A lower bound worked in full for H₂POH with P–H at 2.9 Å, (4e, 4o)

The model geometry is Cs, with these bond lengths in Å: P–O 1.67; O–H1 0.96; P–H2, P–H3 1.43. Angles: H2–P–O 99°, H1–O–P 110°. Dihedral: H2–P–O–H1 −133°. From there P–H2 and P–H3 are set to 2.9 Å, the pieces moving rigidly. H is the Coulomb Hamiltonian of 4 electrons in the 4 natural orbitals of a ¹A′ CASSCF/cc-pVDZ solution, with 11 inner orbitals (9 a′, 2 a″) kept full.

Orbitals (Cs labels; main atomic weights):
1 (a″): σ(P–H); H2/H3 1s 52%, P 3p 44%
2 (a′): σ(P–H); P 3p 50%, H2/H3 1s 49%
3 (a′): σ*(P–H); H2/H3 1s 51%, P 3p 47%
4 (a″): σ*(P–H); P 3p 49%, H2/H3 1s 47%

With E_pq = Σ_σ a†_pσ a_qσ, and leaving out the constant energy of the nuclei and inner orbitals, H = Σ h_pq E_pq + ½ Σ (pq|rs)(E_pq E_rs − δ_qr E_ps). The integrals below, rounded to whole millihartrees (mEh), define this finite model, whose lower bounds say nothing about the continuum. Those not related to them by permutation symmetry are zero.
h₁₁ = −1054, h₂₂ = −1061, h₃₃ = −998, h₄₄ = −983, h₁₄ = 37, h₂₃ = −45
(11|11) = 285, (22|22) = 285, (33|33) = 303, (44|44) = 301, (11|22) = 274, (11|33) = 280, (11|44) = 289, (22|33) = 292, (22|44) = 279, (33|44) = 287
(12|12) = 77, (13|13) = 68, (14|14) = 106, (23|23) = 107, (24|24) = 61, (34|34) = 74
(11|14) = 1, (11|23) = −10, (12|13) = −61, (12|24) = 56, (12|34) = −74, (13|24) = −64, (13|34) = 60, (14|22) = 2, (14|23) = −95, (14|33) = 3, (14|44) = −16, (22|23) = 10, (23|33) = 11, (23|44) = 5, (24|34) = −55

Enclose its lowest singlet energy E by a trial state and a certificate short enough to check.

Energy bounds are rounded outwards (lower ones down, upper ones up), and floors on eigenvalues and the certificate's constant are rounded down. Gaps come from the printed energies.

The determinant Φ with occupations |2200⟩ has E₀ = 2h₁₁ + 2h₂₂ + (11|11) + (22|22) + 4(11|22) − 2(12|12) = −2718. These orthogonal functions have its spin:
E₃₂²Φ/2, with coupling to Φ (23|23) = 107, lies −2h₂₂ + 2h₃₃ − (22|22) + (33|33) − 4(11|22) + 4(11|33) + 2(12|12) − 2(13|13) = 186 above it
E₃₁E₄₂Φ, with squared norm 4 and coupling to Φ 4(13|24) − 2(14|23) = −66
E₄₁²Φ/2, with coupling to Φ (14|14) = 106
E₃₁²E₄₂²Φ/4, with coupling to Φ 0
E₄₂²Φ/2, with coupling to Φ (24|24) = 61
On Φ and these, H − E₀ has the lower triangle [0; 107, 186; −66, 338, 1080; 106, 0, 338, 210; 0, 106, −66, 107, 360; 61, 74, −108, 77, 68, 174]. The coefficients 1, −0.77, 0.35, −0.72, 0.32, 0.2 give E ≤ −2718 − 464.197/2.7437 ≤ −2887.18. Full CI, which is numerically exact, gives E ≤ −2919.510, so the correlation energy E₀ − E is 201.510 mEh.

On 4 electrons, H is a sum over pairs of K = (h + h′)/3 + v, where h and h′ act on the pair's two electrons and v is their repulsion. A singlet has on average 3 singlet and 3 triplet pairs. Each costs at least K's lowest eigenvalue for its spin (the D condition). The normalized pair 11 has 2×(−1054)/3 + 285 = −417.7, and 12 has (−1054 − 1061)/3 + 274 ± 77. Here are K's blocks, as rounded lower triangles, each with a floor on its eigenvalues that was proved by exact elimination.
Singlet 11, 14, 22, 23, 33, 44: [−417.7; 18.9, −284.0; 77.0, 79.2, −422.3; −86.3, −138.0, −7.1, −287.3; 68.0, 84.9, 107.0, −5.7, −362.3; 106.0, −5.2, 61.0, −77.8, 74.0, −354.3] ≥ −540.0
Singlet 12, 13, 24, 34: [−354.0; −86.0, −336.0; 70.3, −169.0, −341.3; −159.0, 75.3, −65.0, −299.3] ≥ −509.0
Triplet 12, 13, 24, 34: [−508.0; 36.0, −472.0; 41.7, 21.0, −463.3; 31.0, 44.7, 45.0, −447.3] ≥ −540.9
Triplet 14, 23: [−496.0; −10.0, −501.3] ≥ −509.1
So E ≥ −3×540.0 − 3×540.9 = −3242.7, a gap of 160% of the correlation energy.

Holes give the Q condition. The full shell has the Fock elements F₁₁ = −1054 + 285 + 2×274 − 77 + 2×280 − 68 + 2×289 − 106 = 666, F₂₂ = −1061 + 285 + 2×274 − 77 + 2×292 − 107 + 2×279 − 61 = 669, F₃₃ = −998 + 303 + 2×280 − 68 + 2×292 − 107 + 2×287 − 74 = 774, F₄₄ = −983 + 301 + 2×289 − 106 + 2×279 − 61 + 2×287 − 74 = 787, F₁₄ = −84 and F₂₃ = 82, and the energy tr(h + F) = −1200. Its 4 holes have −F for h and the same repulsion, and form 3 singlet and 3 triplet pairs.
Singlet 11, 14, 22, 23, 33, 44: [−159.0; 41.0, −89.3; 77.0, 79.2, −161.0; −86.3, −138.0, −24.5, −82.0; 68.0, 84.9, 107.0, −23.1, −213.0; 106.0, 17.0, 61.0, −77.8, 74.0, −223.7] ≥ −330.6
Singlet 12, 13, 24, 34: [−94.0; −98.3, −132.0; 86.0, −169.0, −145.3; −159.0, 91.0, −77.3, −159.3] ≥ −308.4
Triplet 12, 13, 24, 34: [−248.0; 23.7, −268.0; 26.0, 21.0, −267.3; 31.0, 29.0, 32.7, −307.3] ≥ −332.2
Triplet 14, 23: [−301.3; −10.0, −296.0] ≥ −309.1
So E ≥ −1200 − 3×330.6 − 3×332.2 = −3188.4, a gap of 133%.

Subtracting squares first does better. Let γ_pq = ⟨E_pq⟩ and Γ_pq,rs = Σ_στ ⟨a†_pσ a†_qτ a_sτ a_rσ⟩ = Γ_qp,sr = Γ_rs,pq in a real state, so that ⟨H⟩ = Σ h_pq γ_pq + ½ Σ (pr|qs) Γ_pq,rs. ‖B‖² is ⟨B†B⟩ summed over any spin components, P†_pq = a†_p↑a†_q↓ + a†_q↑a†_p↓ (one term if p = q), and σ_pq = a†_p σ a_q with Pauli's matrices.
s₁ = ‖P†₁₂ − 0.92P†₁₃ + 0.9P†₂₄ − 0.74P†₃₄‖² = 6.408 − 1.8464γ₁₁ − 1.81γ₂₂ − 1.394γ₃₃ − 1.3576γ₄₄ − 3.1616γ₁₄ + 3.172γ₂₃ + Γ₁₂,₁₂ + Γ₁₂,₂₁ + 0.8464Γ₁₃,₁₃ + 0.8464Γ₁₃,₃₁ + 0.81Γ₂₄,₂₄ + 0.81Γ₂₄,₄₂ + 0.5476Γ₃₄,₃₄ + 0.5476Γ₃₄,₄₃ − 1.84Γ₁₂,₁₃ + 1.8Γ₁₂,₂₄ − 1.84Γ₁₂,₃₁ − 1.48Γ₁₂,₃₄ + 1.8Γ₁₂,₄₂ − 1.48Γ₁₂,₄₃ − 1.656Γ₁₃,₂₄ + 1.3616Γ₁₃,₃₄ − 1.656Γ₁₃,₄₂ + 1.3616Γ₁₃,₄₃ − 1.332Γ₂₄,₃₄ − 1.332Γ₂₄,₄₃
s₂ = ‖E₁₄ − 0.85E₂₃ − 0.67E₃₂ + 0.61E₄₁‖² = 0.3721γ₁₁ + 0.4489γ₂₂ + 0.7225γ₃₃ + γ₄₄ + 1.3721Γ₁₄,₄₁ + 1.1714Γ₂₃,₃₂ + 1.22Γ₁₁,₄₄ − 2.377Γ₁₂,₄₃ − 2.5174Γ₁₃,₄₂ + 1.139Γ₂₂,₃₃
s₃ = ‖P†₁₁ + 0.95P†₂₂ + 0.53P†₃₃ + 0.52P†₄₄‖² = 2.4538 − γ₁₁ − 0.9025γ₂₂ − 0.2809γ₃₃ − 0.2704γ₄₄ + 0.5Γ₁₁,₁₁ + 0.45125Γ₂₂,₂₂ + 0.14045Γ₃₃,₃₃ + 0.1352Γ₄₄,₄₄ + 0.95Γ₁₁,₂₂ + 0.53Γ₁₁,₃₃ + 0.52Γ₁₁,₄₄ + 0.5035Γ₂₂,₃₃ + 0.494Γ₂₂,₄₄ + 0.2756Γ₃₃,₄₄
s₄ = ‖P†₂₃ − 0.96P†₁₁ − 0.72P†₁₄ − 0.32P†₄₄‖² = 4.0608 − 1.44γ₁₁ − γ₂₂ − γ₃₃ − 0.6208γ₄₄ − 1.8432γ₁₄ + 0.4608Γ₁₁,₁₁ + 0.5184Γ₁₄,₁₄ + 0.5184Γ₁₄,₄₁ + Γ₂₃,₂₃ + Γ₂₃,₃₂ + 0.0512Γ₄₄,₄₄ + 1.3824Γ₁₁,₁₄ − 1.92Γ₁₁,₂₃ + 0.3072Γ₁₁,₄₄ − 1.44Γ₁₄,₂₃ − 1.44Γ₁₄,₃₂ + 0.4608Γ₁₄,₄₄ − 0.64Γ₂₃,₄₄
s₅ = ‖E₁₂ − 0.82E₄₃ + 0.75E₂₄ − 0.62E₃₄‖² = γ₂₂ + 0.6724γ₃₃ + 0.9469γ₄₄ + Γ₁₂,₂₁ + 0.5625Γ₂₄,₄₂ + 1.0568Γ₃₄,₄₃ − 1.64Γ₁₃,₂₄ + 1.5Γ₁₄,₂₂ − 1.24Γ₁₄,₂₃ − 1.23Γ₂₃,₄₄ − 0.93Γ₂₄,₄₃ + 1.0168Γ₃₃,₄₄
s₆ = ‖P†₂₃ − 0.95P†₂₂ − 0.77P†₁₄ − 0.32P†₃₃‖² = 4.1907 − 0.5929γ₁₁ − 1.9025γ₂₂ − 1.1024γ₃₃ − 0.5929γ₄₄ + 2.54γ₂₃ + 0.5929Γ₁₄,₁₄ + 0.5929Γ₁₄,₄₁ + 0.45125Γ₂₂,₂₂ + Γ₂₃,₂₃ + Γ₂₃,₃₂ + 0.0512Γ₃₃,₃₃ + 1.463Γ₁₄,₂₂ − 1.54Γ₁₄,₂₃ − 1.54Γ₁₄,₃₂ + 0.4928Γ₁₄,₃₃ − 1.9Γ₂₂,₂₃ + 0.304Γ₂₂,₃₃ − 0.64Γ₂₃,₃₃
s₇ = ‖σ₁₁ + 0.93σ₂₂‖² = 3γ₁₁ + 2.5947γ₂₂ − 3Γ₁₁,₁₁ − 1.86Γ₁₂,₁₂ − 3.72Γ₁₂,₂₁ − 2.5947Γ₂₂,₂₂
s₈ = ‖P†₁₂ + 0.87P†₁₃ − 0.62P†₂₄ − 0.5P†₃₄‖² = 4.7826 − 1.7569γ₁₁ − 1.3844γ₂₂ − 1.0069γ₃₃ − 0.6344γ₄₄ + 2.11γ₁₄ − 2.36γ₂₃ + Γ₁₂,₁₂ + Γ₁₂,₂₁ + 0.7569Γ₁₃,₁₃ + 0.7569Γ₁₃,₃₁ + 0.3844Γ₂₄,₂₄ + 0.3844Γ₂₄,₄₂ + 0.25Γ₃₄,₃₄ + 0.25Γ₃₄,₄₃ + 1.74Γ₁₂,₁₃ − 1.24Γ₁₂,₂₄ + 1.74Γ₁₂,₃₁ − Γ₁₂,₃₄ − 1.24Γ₁₂,₄₂ − Γ₁₂,₄₃ − 1.0788Γ₁₃,₂₄ − 0.87Γ₁₃,₃₄ − 1.0788Γ₁₃,₄₂ − 0.87Γ₁₃,₄₃ + 0.62Γ₂₄,₃₄ + 0.62Γ₂₄,₄₃

In ⟨H⟩ − 61.4s₁ − 26s₂ − 50.3s₃ − 37s₄ − 14s₅ − 16s₆ − 3.2s₇ − 7.1s₈, these coefficients change:
constant: −6.408×61.4 − 2.4538×50.3 − 4.0608×37 − 4.1907×16 − 4.7826×7.1 ≥ −768.14
γ₁₁: −1054 + 1.8464×61.4 − 0.3721×26 + 50.3 + 1.44×37 + 0.5929×16 − 3×3.2 + 1.7569×7.1 ≈ −834.37
γ₂₂: −1061 + 1.81×61.4 − 0.4489×26 + 0.9025×50.3 + 37 − 14 + 1.9025×16 − 2.5947×3.2 + 1.3844×7.1 ≈ −861.18
γ₃₃: −998 + 1.394×61.4 − 0.7225×26 + 0.2809×50.3 + 37 − 0.6724×14 + 1.1024×16 + 1.0069×7.1 ≈ −864.69
γ₄₄: −983 + 1.3576×61.4 − 26 + 0.2704×50.3 + 0.6208×37 − 0.9469×14 + 0.5929×16 + 0.6344×7.1 ≈ −888.34
γ₁₄: 74 + 3.1616×61.4 + 1.8432×37 − 2.11×7.1 ≈ 321.34
γ₂₃: −90 − 3.172×61.4 − 2.54×16 + 2.36×7.1 ≈ −308.64
Γ₁₁,₁₁: 142.5 − 0.5×50.3 − 0.4608×37 + 3×3.2 ≈ 109.9
Γ₁₂,₁₂: 274 − 61.4 + 1.86×3.2 − 7.1 ≈ 211.45
Γ₁₂,₂₁: 77 − 61.4 − 14 + 3.72×3.2 − 7.1 ≈ 6.4
Γ₁₃,₁₃: 280 − 0.8464×61.4 − 0.7569×7.1 ≈ 222.66
Γ₁₃,₃₁: 68 − 0.8464×61.4 − 0.7569×7.1 ≈ 10.66
Γ₁₄,₁₄: 289 − 0.5184×37 − 0.5929×16 ≈ 260.33
Γ₁₄,₄₁: 106 − 1.3721×26 − 0.5184×37 − 0.5929×16 ≈ 41.66
Γ₂₂,₂₂: 142.5 − 0.45125×50.3 − 0.45125×16 + 2.5947×3.2 ≈ 120.89
Γ₂₃,₂₃: 292 − 37 − 16 = 239
Γ₂₃,₃₂: 107 − 1.1714×26 − 37 − 16 ≈ 23.54
Γ₂₄,₂₄: 279 − 0.81×61.4 − 0.3844×7.1 ≈ 226.54
Γ₂₄,₄₂: 61 − 0.81×61.4 − 0.5625×14 − 0.3844×7.1 ≈ 0.66
Γ₃₃,₃₃: 151.5 − 0.14045×50.3 − 0.0512×16 ≈ 143.62
Γ₃₄,₃₄: 287 − 0.5476×61.4 − 0.25×7.1 ≈ 251.6
Γ₃₄,₄₃: 74 − 0.5476×61.4 − 1.0568×14 − 0.25×7.1 ≈ 23.81
Γ₄₄,₄₄: 150.5 − 0.1352×50.3 − 0.0512×37 ≈ 141.81
Γ₁₁,₁₄: 2 − 1.3824×37 ≈ −49.15
Γ₁₁,₂₂: 77 − 0.95×50.3 ≈ 29.22
Γ₁₁,₂₃: −122 + 1.92×37 = −50.96
Γ₁₁,₃₃: 68 − 0.53×50.3 ≈ 41.34
Γ₁₁,₄₄: 106 − 1.22×26 − 0.52×50.3 − 0.3072×37 ≈ 36.76
Γ₁₂,₁₃: −20 + 1.84×61.4 − 1.74×7.1 ≈ 80.62
Γ₁₂,₂₄: 112 − 1.8×61.4 + 1.24×7.1 ≈ 10.28
Γ₁₂,₃₁: −122 + 1.84×61.4 − 1.74×7.1 ≈ −21.38
Γ₁₂,₃₄: −128 + 1.48×61.4 + 7.1 ≈ −30.03
Γ₁₂,₄₂: 4 − 1.8×61.4 + 1.24×7.1 ≈ −97.72
Γ₁₂,₄₃: −190 + 1.48×61.4 + 2.377×26 + 7.1 ≈ −30.23
Γ₁₃,₂₄: −148 + 1.656×61.4 + 1.64×14 + 1.0788×7.1 ≈ −15.7
Γ₁₃,₃₄: 120 − 1.3616×61.4 + 0.87×7.1 ≈ 42.57
Γ₁₃,₄₂: −190 + 1.656×61.4 + 2.5174×26 + 1.0788×7.1 ≈ −15.21
Γ₁₃,₄₃: 6 − 1.3616×61.4 + 0.87×7.1 ≈ −71.43
Γ₁₄,₂₂: 112 − 1.5×14 − 1.463×16 ≈ 67.59
Γ₁₄,₂₃: −148 + 1.44×37 + 1.24×14 + 1.54×16 = −52.72
Γ₁₄,₃₂: −128 + 1.44×37 + 1.54×16 = −50.08
Γ₁₄,₃₃: 120 − 0.4928×16 ≈ 112.12
Γ₁₄,₄₄: −32 − 0.4608×37 ≈ −49.05
Γ₂₂,₂₃: 20 + 1.9×16 = 50.4
Γ₂₂,₃₃: 107 − 1.139×26 − 0.5035×50.3 − 0.304×16 ≈ 47.2
Γ₂₂,₄₄: 61 − 0.494×50.3 ≈ 36.15
Γ₂₃,₃₃: 22 + 0.64×16 = 32.24
Γ₂₃,₄₄: −110 + 0.64×37 + 1.23×14 = −69.1
Γ₂₄,₃₄: 10 + 1.332×61.4 − 0.62×7.1 ≈ 87.38
Γ₂₄,₄₃: −110 + 1.332×61.4 + 0.93×14 − 0.62×7.1 ≈ −19.6
Γ₃₃,₄₄: 74 − 0.2756×50.3 − 1.0168×14 ≈ 45.9
Sharing each, unrounded, among its equal moments gives new integrals, and a new K.
Singlet 11, 14, 22, 23, 33, 44: [−336.44; 40.99, −272.24; 29.22, 47.79, −332.35; −36.03, −51.40, −37.11, −312.74; 41.34, 79.28, 47.20, −49.95, −289.23; 36.76, 41.06, 36.15, −48.86, 45.90, −308.62] ≥ −364.22
Singlet 12, 13, 24, 34: [−347.32; −21.82, −333.04; 9.84, −15.46, −355.97; −30.13, 39.13, −17.55, −308.93] ≥ −364.24
Triplet 12, 13, 24, 34: [−360.13; −0.44, −354.35; 0.44, −0.25, −357.30; 0.10, 3.44, 2.05, −356.55] ≥ −360.26
Triplet 14, 23: [−355.56; −1.32, −359.83] ≥ −360.21
So E ≥ −768.14 − 3×364.24 − 3×360.26 = −2941.64, a gap of 11%, and with the short trial state −2941.64 ≤ E ≤ −2887.18.

What each square buys, with the weights optimized afresh each time:
square | E ≥ with those up to it | E ≥ with all but it
s₁ | −3086.0 | −3097.6
s₂ | −3026.2 | −3056.1
s₃ | −2983.1 | −3001.9
s₄ | −2972.5 | −2981.3
s₅ | −2962.3 | −2970.6
s₆ | −2957.9 | −2958.8
s₇ | −2951.0 | −2957.9
s₈ | −2940.9 | −2951.0

A semidefinite program over all squares of aa, a†a† and a†a (DQG) certifies −2923.12 (a gap of 1.8%, in 0.04 s). Adding T1 and T2′, the sums of two squares of cubic operators whose three-electron terms cancel, gives −2919.552 (a gap of 0.021%, in 0.09 s).